Anisotropic two-mode Rabi model with a Stark term, a Kerr term and a cross-Kerr term: second level of a sector

A doublet (σz = ±1, σ₊ = σ₋† = |↑⟩⟨↓|) couples to untruncated oscillators a and b. In units of a's quantum,
H = a†a + b†b + 0.1σz + 0.1σz a†a + 0.02a†²a² + 0.25a†a b†b + 0.2(abσ₊ + a†b†σ₋) + 0.25(a†b†σ₊ + abσ₋).
Enclose the second-lowest eigenvalue E among the states that H connects to |0,0,↑⟩ (no quanta in a, none in b).

Bounds are rounded outwards (lower ones down, upper ones up). Gaps and percentage errors come from the printed numbers.

abσ₋ annihilates |0,0,↑⟩, and a†b†σ₋ and a†b†σ₊ alternately generate |0,0,↑⟩, |1,1,↓⟩, |2,2,↑⟩, |3,3,↓⟩, |4,4,↑⟩, …. In this chain d(n) = ⟨n|H|n⟩ and β(n) = ⟨n−1|H|n⟩², counting sites from 0.
|2j,2j,↑⟩: d(2j) = 2j + 2j + 0.1 + 0.1(2j) + 0.02(2j)(2j−1) + 0.25(2j)² = 1.08j² + 4.16j + 0.1, β(2j) = 0.0625(2j)².
|2j+1,2j+1,↓⟩: d(2j+1) = (2j+1) + (2j+1) − 0.1 − 0.1(2j+1) + 0.02(2j+1)(2j) + 0.25(2j+1)² = 1.08j² + 4.84j + 2.05, β(2j+1) = 0.04(2j+1)².
Thus d = 0.1, 2.05, 5.34, 7.97, 12.74, 16.05, 22.3, 26.29, … and β = 0, 0.04, 0.25, 0.36, 1, 1, 2.25, 1.96, ….

For any weight q > 0, a link can lower the energy by at most qψ(n)² + (β/q)ψ(n−1)², by a completed square. So H ≥ diag R, with R(n) = d(n) − q(n) − β(n+1)/q(n+1) and q(0) = 0. For the tail, q(2j) = 1.25(2j) and q(2j+1) = 1.25(2j+1) give
R(2j) = 1.08j² + 4.16j + 0.1 − 1.25(2j) − 0.032(2j+1) = 1.08j² + 1.596j + 0.068,
R(2j+1) = 1.08j² + 4.84j + 2.05 − 1.25(2j+1) − 0.05(2j+2) = 1.08j² + 2.24j + 0.7.
Beyond site 4, R(n) ≥ R(5) = 9.5 ≥ x = 1.994, so there the pivots of H − x, eliminated inwards by p(n) = d(n) − x − β(n+1)/p(n+1), are at least q(n). From q(5) = 6.25, rounding down:
p(4): 10.746 − 1/6.25 → 10.586
p(3): 5.976 − 1/10.586 → 5.881
p(2): 3.346 − 0.36/5.881 → 3.284
p(1): 0.056 − 0.25/3.284 → −0.021
p(0): −1.894 + 0.04/0.021 → 0.01
With one negative pivot, Sylvester's law of inertia allows at most one level below x, so E ≥ 1.994.

Cutting the chain after site 4 can only raise each level (Ritz). At x = 1.996, rounding up:
p(4): 10.744 → 10.744
p(3): 5.974 − 1/10.744 → 5.881
p(2): 3.344 − 0.36/5.881 → 3.283
p(1): 0.054 − 0.25/3.283 → −0.022
p(0): −1.896 + 0.04/0.022 → −0.077
Two are negative, so E < 1.996.

Likewise, with more digits and enough sites to converge, for levels 1 to 3:
level | uncoupled | lower | upper
1 | 0.1 | 0.0791 | 0.0792
2 | 2.05 | 1.9949 | 1.9950
3 | 5.34 | 5.2768 | 5.2769
Levels 1 and 2 stay at least 1.91 apart.

Levels 1 to 3 have the mean spacing D ≈ 2.60. Each row is a separate certificate, whose pivots keep more digits than the worked ones.
last site kept | lower (pivots) | upper (chain cut there) | gap/D | time
1 | 1.971 | 2.071 | 0.038 | 3 ms
2 | 1.9941 | 1.9964 | 8.8e-4 | 6 ms
3 | 1.994952 | 1.994999 | 1.8e-5 | 4 ms
4 | 1.99497721 | 1.99497755 | 1.3e-7 | 5 ms
5 | 1.9949773953 | 1.9949773986 | 1.3e-9 | 6 ms

The uncertified eigenvector's largest weights are 96.7% on |1,1,↓⟩ and 2.2% on |2,2,↑⟩, with ⟨a†a⟩ ≈ 1.01, ⟨b†b⟩ ≈ 1.01 and ⟨σz⟩ ≈ −0.934. Second-order perturbation theory about site 1 gives 2.05 + 0.04/1.95 − 0.25/3.29 ≈ 1.994525, which is too low by 0.017% of D.